Casimir bounds for a Heisenberg magnet on an infinite decorated chain of five sites per cell

Site i has spin sᵢ and spin vector Sᵢ (ħ = 1). H is the sum of h over all shifts of the site numbers by multiples of 5. Enclose the ground-state energy per cell, e₀, for
  (a) h = 2S₁·S₅ + 2S₂·S₃ + 2S₂·S₅ + S₃·S₄ + 3S₄·S₉ + 3S₅·S₇, with spin 5/2 on sites 1, 2, 3 and 5; 1/2 on site 4
  (b) h = 2S₁·S₅ + S₂·S₃ + 2S₂·S₅ + 2S₃·S₄ + S₄·S₉ + S₅·S₇, with all spins 1/2
  (c) h = 2S₁·S₅ + S₂·S₃ + 3S₂·S₅ + 2S₃·S₄ + S₄·S₉ + 3S₅·S₇, with all spins 1/2
  (d) h = 2S₁·S₅ + 3S₂·S₃ + 3S₂·S₅ + 2S₃·S₄ + 3S₄·S₉ + 2S₅·S₇, with spin 1/2 on sites 1, 2 and 5; 5/2 on sites 3 and 4

Bounds are rounded outwards (lower ones down, upper ones up). Percentages come from the rounded numbers as printed.

(a) Giving each term its own lowest eigenvalue, e₀ ≥ −331/4. Larger blocks can do better, and the addition of angular momenta solves some of them. Translates of a term count as the same term.

If the spins of two groups of sites add up to p ≥ q, the scalar product of their spin vectors is at least −q(p + 1). Allowing stars (a site with some of its neighbours), write h as the sum of the left sides in
  S₂·S₃ ≥ −(5/2)·(7/2) = −35/4
  S₇·(S₅ + S₈) ≥ −(5/2)·6 = −15
  (1/2)S₉·(S₄ + S₁₄) ≥ −(1/2)·(1/2)·2 = −1/2
  S₉·(S₄ + S₈ + S₁₄) ≥ −(1/2)·(9/2) = −9/4
  2S₅·(S₁ + S₂ + S₇) ≥ −2·(5/2)·(17/2) = −85/2
The shared terms add up: 1 + 1 = 2 for S₂·S₃; 1 + 2 = 3 for S₅·S₇; (1/2)·2 + 1·2 = 3 for S₄·S₉. So e₀ ≥ −69.

For an upper bound, take the state, repeated every ten sites, with
  S₁ + S₂ + S₇ (spin 15/2) and S₅ coupled to spin 5 down, with scalar product −85/4 and ⟨S₁ᶻ⟩ = ⟨S₂ᶻ⟩ = ⟨S₇ᶻ⟩ = −85/36, ⟨S₅ᶻ⟩ = 25/12
  S₉ and S₄ + S₈ (spin 3) coupled to spin 5/2 up, with scalar product −2 and ⟨S₄ᶻ⟩ = 10/21, ⟨S₈ᶻ⟩ = 50/21, ⟨S₉ᶻ⟩ = −5/14
  S₁₀ᶻ = S₃ᶻ = 5/2, S₆ᶻ = −5/2
In a group of sites at its largest spin p, Sᵢ acts as sᵢ/p times the group's spin, and an inner bond gives sᵢsⱼ. The moments follow from a rule: if spins p and q are coupled to total spin S with Sᶻ = S, the first has the mean z component [S(S+1) + p(p+1) − q(q+1)]/(2S + 2). A bond between separate factors of the state gives ⟨Sᵢᶻ⟩⟨Sⱼᶻ⟩. Two cells give e₀ ≤ [2·(−85/12) + 2·(−85/36)·(5/2) + 2·(−85/12) + (5/2)·(10/21) + 3·(−1/3) + 3·(−85/12) + 2·(−5/2)·(5/2) + 2·(−85/36)·(50/21) + 2·(−85/36)·(5/2) − 5/3 + 3·(−5/14)·(10/21) + 3·(5/2)·(−85/36)]/2 ≤ −58.3162.

Hence −69 ≤ e₀ ≤ −58.3162, a gap of 18% of the trial energy's depth below the spectrum's mean (at 0).

(b) Term by term, e₀ ≥ −27/4.

Allowing stars, write h as the sum of the left sides in
  (1/2)S₃·S₄ ≥ −(1/2)·(1/2)·(3/2) = −3/8
  S₃·(S₂ + S₄) ≥ −(1/2)·2 = −1
  (1/2)S₉·(S₄ + S₈ + S₁₄) ≥ −(1/2)·(1/2)·(5/2) = −5/8
  S₅·(S₁ + S₂) ≥ −1
  S₅·(S₁ + S₂ + S₇) ≥ −(1/2)·(5/2) = −5/4
Here 1/2 + 1 + 1/2 = 2 for S₃·S₄; (1/2)·2 = 1 for S₄·S₉; 1 + 1 = 2 for S₁·S₅, S₂·S₅. So e₀ ≥ −17/4 = −4.25.

For an upper bound, take the state, repeated every five sites, with
  S₁ + S₂ (spin 1) and S₅ coupled to spin 1/2 up, with scalar product −1 and ⟨S₁ᶻ⟩ = ⟨S₂ᶻ⟩ = 1/3, ⟨S₅ᶻ⟩ = −1/6
  the singlet S₃·S₄ = −3/4
This gives ⟨h⟩ = 2·(−1/2) + 2·(−1/2) + 2·(−3/4) + (−1/6)·(1/3) = −32/9 ≤ −3.5555.

Hence −4.25 ≤ e₀ ≤ −3.5555, a gap of 20% of the trial energy's depth below the spectrum's mean (at 0).

(c) Term by term, e₀ ≥ −9.

Allowing stars, write h as the sum of the left sides in
  (3/2)S₃·S₄ ≥ −(3/2)·(1/2)·(3/2) = −9/8
  S₇·(S₅ + S₈ + S₁₀) ≥ −5/4
  (1/2)S₉·(S₄ + S₈ + S₁₄) ≥ −5/8
  2S₅·(S₁ + S₂ + S₇) ≥ −2·(1/2)·(5/2) = −5/2
Here 3/2 + 1/2 = 2 for S₃·S₄; 1 + 2 = 3 for S₅·S₇, S₂·S₅; (1/2)·2 = 1 for S₄·S₉. So e₀ ≥ −11/2 = −5.5.

For an upper bound, take the state, repeated every five sites, with
  S₁ + S₇ (spin 1) and S₅ coupled to spin 1/2 up, with scalar product −1 and ⟨S₁ᶻ⟩ = ⟨S₇ᶻ⟩ = 1/3, ⟨S₅ᶻ⟩ = −1/6
  the singlet S₃·S₄ = −3/4
This gives ⟨h⟩ = 2·(−1/2) + 3·(1/3)·(−1/6) + 2·(−3/4) + 3·(−1/2) = −25/6 ≤ −4.1666.

Hence −5.5 ≤ e₀ ≤ −4.1666, a gap of 32% of the trial energy's depth below the spectrum's mean (at 0).

(d) Term by term, e₀ ≥ −217/4.

Allowing stars, write h as the sum of the left sides in
  S₁·S₅ ≥ −(1/2)·(3/2) = −3/4
  (1/2)S₂·S₃ ≥ −(1/2)·(1/2)·(7/2) = −7/8
  2S₇·(S₅ + S₈ + S₁₀) ≥ −2·(1/2)·(9/2) = −9/2
  (1/2)S₃·(S₂ + S₄) ≥ −(1/2)·(5/2)·4 = −5
  (3/2)S₉·(S₄ + S₈ + S₁₄) ≥ −(3/2)·(5/2)·(17/2) = −255/8
  S₅·(S₁ + S₂) ≥ −1
Here 1 + 1 = 2 for S₁·S₅; 1/2 + 2 + 1/2 = 3 for S₂·S₃; 2 + 1 = 3 for S₂·S₅; 1/2 + 3/2 = 2 for S₃·S₄; (3/2)·2 = 3 for S₄·S₉. So e₀ ≥ −44.

For an upper bound, take the state, repeated every ten sites, with
  S₃ and S₂ coupled to spin 2 down, with scalar product −7/4 and ⟨S₂ᶻ⟩ = 1/3, ⟨S₃ᶻ⟩ = −7/3
  S₈ and S₇ coupled to spin 2 up, with scalar product −7/4 and ⟨S₇ᶻ⟩ = −1/3, ⟨S₈ᶻ⟩ = 7/3
  the singlets S₁·S₅ = S₆·S₁₀ = −3/4
  S₄ᶻ = 5/2, S₉ᶻ = −5/2
Two cells give e₀ ≤ [2·(−3/4) + 3·(−7/4) + 2·(−7/3)·(5/2) + 3·(5/2)·(−5/2) + 2·(−3/4) + 3·(−7/4) + 2·(7/3)·(−5/2) + 3·(−5/2)·(5/2)]/2 = −223/6 ≤ −37.1666.

Hence −44 ≤ e₀ ≤ −37.1666, a gap of 18% of the trial energy's depth below the spectrum's mean (at 0).